The scattering parameter of the finite-range potential (1 − √r)²/r^(3/2) in two dimensions, |m| = 1, bounded by its Born series

In the continuum in two dimensions, H = −∇² + g v(r) (ħ = 1, mass ½), with v(r) = (1 − √r)²/r^(3/2) for r < 1 and v = 0 beyond. At zero energy and |m| = 1 the radial function R approaches r − a/r. How tightly do N Born terms confine a at g = −9 and g = 60, and what changes with |m| = 2?

Bounds are rounded outwards (lower ones down, upper ones up), as is the limit on the eigenvalues x, but coefficients in formulas go to the nearest. Percentages, except shares of μ, come from the printed numbers.

Expand R/r = Σ(−g)ⁿfₙ from the free solution f₀ = 1. Later orders are bounded and solve −fₙ₊₁″ − 3fₙ₊₁′/r = v fₙ with fₙ₊₁′(1) = −2fₙ₊₁(1). Then a = m₀g − m₁g² + m₂g³ − …, with mₙ = fₙ₊₁(1).

v f₀ = 1/r^(3/2) − 2/r + 1/√r
f₁ = 1/3 − 4√r/5 + 2r/3 − 4r^(3/2)/21
m₀ = 1/105 ≈ 0.009523810
v f₁ = 1/(3r^(3/2)) − 22/(15r) + 13/(5√r) − 244/105 + 22√r/21 − 4r/21
f₂ = 4/63 − 4√r/15 + 22r/45 − 52r^(3/2)/105 + 61r²/210 − 88r^(5/2)/945 + 4r³/315
m₁ = 1/1890 ≈ 0.0005291005
v f₂ = 4/(63r^(3/2)) − 124/(315r) + 38/(35√r) − 548/315 + 223√r/126 − 221r/189 + 185r^(3/2)/378 − 16r²/135 + 4r^(5/2)/315
f₃ = 367/39690 − 16√r/315 + 124r/945 − 152r^(3/2)/735 + 137r²/630 − 446r^(5/2)/2835 + 221r³/2835 − 370r^(7/2)/14553 + 2r⁴/405 − 16r^(9/2)/36855
m₂ = 8/189189 ≈ 0.00004228576
v f₃ = 367/(39690r^(3/2)) − 275/(3969r) + 9607/(39690√r) − 688/1323 + 2017√r/2646 − 15857r/19845 + 1153r^(3/2)/1890 − 2738r²/8085 + 5839r^(5/2)/43659 − 20282r³/567567 + 214r^(7/2)/36855 − 16r⁴/36855
f₄ = 2417/2084940 − 734√r/99225 + 275r/11907 − 19214r^(3/2)/416745 + 86r²/1323 − 4034r^(5/2)/59535 + 15857r³/297675 − 2306r^(7/2)/72765 + 1369r⁴/97020 − 23356r^(9/2)/5108103 + 20282r⁵/19864845 − 856r^(11/2)/6081075 + r⁶/110565
m₃ = 2297/595945350 ≈ 3.854380×10⁻⁶
m₄ ≈ 3.718943×10⁻⁷, m₅ ≈ 3.686050×10⁻⁸, m₆ ≈ 3.702580×10⁻⁹

These are moments of a positive measure μ on the eigenvalues x of the Birman–Schwinger kernel K = √v (−∇²)⁻¹ √v, and a = ∫ g dμ/(1 + gx). Here Tr K = 1/3 ≈ 0.33333 and Tr K⁴ = 3032/25540515 ≈ 0.00011871, which exceeds each x⁴, so 0 < x < 1/9.5. For g > −9.5, Jensen's inequality for dμ shows that (g/105)/(1 + g/18) is below a for repulsion and above it for attraction. For x dμ it gives a ≤ g/105 − (g²/1890)/(1 + 80g/1001). For (1 − 9.5x)dμ, whose mean is (m₁ − 9.5m₂)/(m₀ − 9.5m₁) = 482/17017, it gives a ≥ (41327g/6716520)/(1 + 482g/17017) + 0.00337077g/(1 + 2g/19). With m₀m₂ − m₁² = 439/3575672100, m₀m₃ − m₁m₂ = 23/1604468250 and m₁m₃ − m₂² ≈ 2.5127×10⁻¹⁰, the two-point Gauss rule sharpens the first formula to (g/105 + 0.000582889g²)/(1 + 1794g/15365 + 0.00204660g²). Decimals are shown rounded, while these formulas, the Born sums and the bounds use unrounded ones. The tables use such rules for N moments, fixing nodes at the ends of the range as needed (Radau, Lobatto), and gaps are relative to a as found by direct integration.

At g = −9 the sector has no bound state, since 9 < 9.5:
N | Born sum | lower | upper | gap
1 | −0.08571 | −1.63 | −0.085 | 353%
2 | −0.1286 | −0.900 | −0.171 | 167%
3 | −0.1594 | −0.651 | −0.238 | 94%
4 | −0.1847 | −0.591 | −0.334 | 59%
5 | −0.2066 | −0.554 | −0.396 | 36%
6 | −0.2262 | −0.528 | −0.4288 | 23%
7 | −0.2439 | −0.487 | −0.4355 | 12%
Direct integration (uncertified) gives −0.4372, so the four-term sum misses by 58% and the Gauss rule by 24%.

At g = 60 the series diverges, its radius being below m₀/m₁ ≈ 18.00:
N | Born sum | lower | upper | gap
1 | 0.5714 | 0.078 | 0.572 | 267%
2 | −1.333 | 0.131 | 0.312 | 98%
3 | 7.800 | 0.164 | 0.243 | 43%
4 | −42.15 | 0.173 | 0.204 | 17%
5 | 247.0 | 0.1800 | 0.1935 | 7.3%
6 | −1473 | 0.1835 | 0.1897 | 3.3%
7 | 8892 | 0.1841 | 0.18622 | 1.1%
Direct integration (uncertified) gives 0.18531, so the upper bound has 60% of the slack at N = 4.

With |m| = 2, R approaches r² − a/r², R/r² = Σ(−g)ⁿfₙ, f₀ = 1 and −fₙ₊₁″ − 5fₙ₊₁′/r = v fₙ with fₙ₊₁′(1) = −4fₙ₊₁(1):
v f₀ = 1/r^(3/2) − 2/r + 1/√r
f₁ = 1/6 − 4√r/9 + 2r/5 − 4r^(3/2)/33
m₀ = 1/990 ≈ 0.001010101
v f₁ = 1/(6r^(3/2)) − 7/(9r) + 131/(90√r) − 676/495 + 106√r/165 − 4r/33
f₂ = 443/29700 − 2√r/27 + 7r/45 − 262r^(3/2)/1485 + 169r²/1485 − 424r^(5/2)/10725 + 4r³/693
m₁ = 1/108108 ≈ 9.250009×10⁻⁶
v f₂ = 443/(29700r^(3/2)) − 1543/(14850r) + 9463/(29700√r) − 278/495 + 28√r/45 − 14272r/32175 + 134219r^(3/2)/675675 − 11504r²/225225 + 4r^(5/2)/693
f₃ = 108701/113513400 − 443√r/66825 + 1543r/74250 − 9463r^(3/2)/245025 + 139r²/2970 − 112r^(5/2)/2925 + 14272r³/675675 − 536876r^(7/2)/70945875 + 719r⁴/450450 − 16r^(9/2)/106029
m₂ = 6907/45486441000 ≈ 1.518474×10⁻⁷
m₃ = 197/61005344400
Now Tr K = 1/6 ≈ 0.16667 and Tr K³ = 337/7567560 ≈ 0.000044532, so 0 < x < 1/28. For g > −28, 0.000923101g/(1 + 0.00665461g) + 0.0000869997g/(1 + g/28) ≤ a ≤ g/990 − (g²/108108)/(1 + 6907g/420750). At g = −9 that is −0.009992 ≤ a ≤ −0.0099700, around the integrated −0.00997816, a gap of 0.22% instead of 94%. The Gauss rule (g/990 + 0.0000184122g²)/(1 + 0.0273856g + 0.000100455g²) gives a ≤ −0.00997749. Numerically, the largest x is 1/33.03 instead of 1/9.813, and its share of μ 6.1% instead of 34%.